Twelve bosons on Haldane's sphere at 2l = 6 with Coulomb repulsion

N = 12 bosons share the 7 orbitals of one Landau level on a sphere, a finite shell with l = 3. That is the value 2l = (2/3) N − 2 of the Read–Rezayi ν = 3/2 state. With n_m the number of pairs of angular momentum 2l − m (m even), and Haldane's pseudopotentials V_m as coefficients,
H = 1.0196 n₀ + 0.4149 n₂ + 0.3336 n₄ + 0.3109 n₆.
These are the rounded values for 1/r (in units of e²/εℓ) in the n = 0 Landau level, with r the chord in magnetic lengths ℓ and radius √3. There is no neutralizing background. Bound the ground-state energy E.

Bounds are rounded outwards (lower ones down, upper ones up), and the certificate's constant down. Gaps come from the printed numbers.

The 4 numbers n_m ≥ 0 sum to 66. Spread evenly over the pair states they give 44.71, the mean energy of all 18,564 states. The occupations 3006003 of the L_z orbitals give E ≤ 37.75. An unrestricted condensate (30 ms) gives E ≤ 38.85. The best vector in 676 occupation states (20 ms) gives E ≤ 35.48. Gaps to the best upper bound are given as shares of the 9.23 gained below that mean.

Minimizing ⟨H⟩ over mean n_m, under conditions that every state obeys, bounds E from below. The rank-k density multipole has the square G_k = 12 + 2 Σ R_k(m) n_m ≥ 0, where the 6j symbol in R_k(m) = 7(−1)^m{3 3 6−m; 3 3 k} makes it a polynomial in x = (6 − m)(7 − m)/24 − 1: R₁ = x, R₂ = (24 x² + x − 8)/15.
With G₁ alone, the minimum 30.68 has n₀ = 60/11 and n₂ = 666/11, where R₁ ≈ 0.750, −0.167 and G₁ = 0. Dually, with rounded multipliers, every V_m ≥ 0.5248 + 0.6597 R₁, and Σ R_k n_m ≥ −6, so E ≥ 66·0.5248 − 6·0.6597 ≥ 30.67.
With G₁ and G₂ alone, the minimum 34.88 has n₀ ≈ 14.03, n₂ = 468/11 and n₆ = 66/7, where R₂ ≈ 0.417, −0.500, 1.000 and G₁ = G₂ = 0. Dually, again with rounded multipliers, every V_m ≥ 0.5885 + 0.4686 R₁ + 0.1910 R₂, so E ≥ 66·0.5885 − 6·0.6596 ≥ 34.88.
Each row gives the bound, and the multipole that its minimum violates most, both from unrounded n_m.
conditions | E ≥ | gap | worst multipole | time
G_k, k ≤ 1 | 30.68 | 52% | G₂ = −44 | <1 ms
G_k, k ≤ 2 | 34.88 | 6.5% | all ≥ 0 | <1 ms
Onsager's choice, subtracting the potential's own multipole expansion, gives 33.29 (gap 24%).

A rounded certificate for the full linear program subtracts
0.2343 G₁ + 0.0955 G₂
from H, leaving the constant −3.9576 and pair energies ≥ 0.5885. So E ≥ 66·0.5885 − 3.9576 ≥ 34.88. The best trial state's excess of 0.60 over that sits, by unrounded values, in G₂ (70%) and n₄ (30%).

In all, 34.88 ≤ E ≤ 35.48.

The mean n_m at each optimum, and the structure factor from all the unrounded n_m (uncertified):
m | x | spread evenly | linear program | best trial
0 | 0.75 | 30.64 | 14.03 | 15.31
2 | −0.17 | 21.21 | 42.55 | 38.40
4 | −0.75 | 11.79 | 0 | 4.83
6 | −1.00 | 2.36 | 9.43 | 7.45
G_k/12 for k = 1, …, 6, linear program: 0, 0, 1.00, 6.15, 1.27, 2.90.
Best trial: 0.00, 0.36, 1.38, 5.09, 1.76, 2.87.

Adding ⟨H⟩ ≤ 35.48 and extremizing each quantity proves that every ground state has 14.02 ≤ ⟨n₀⟩ ≤ 15.52, 34.67 ≤ ⟨n₂⟩ ≤ 42.55, 31.57 ≤ ⟨G₄⟩ ≤ 74.11 and G₁ ≤ 2.55. As L(L + 1) = 12 G₁, its angular momentum is L ≤ 5, out of a possible 36.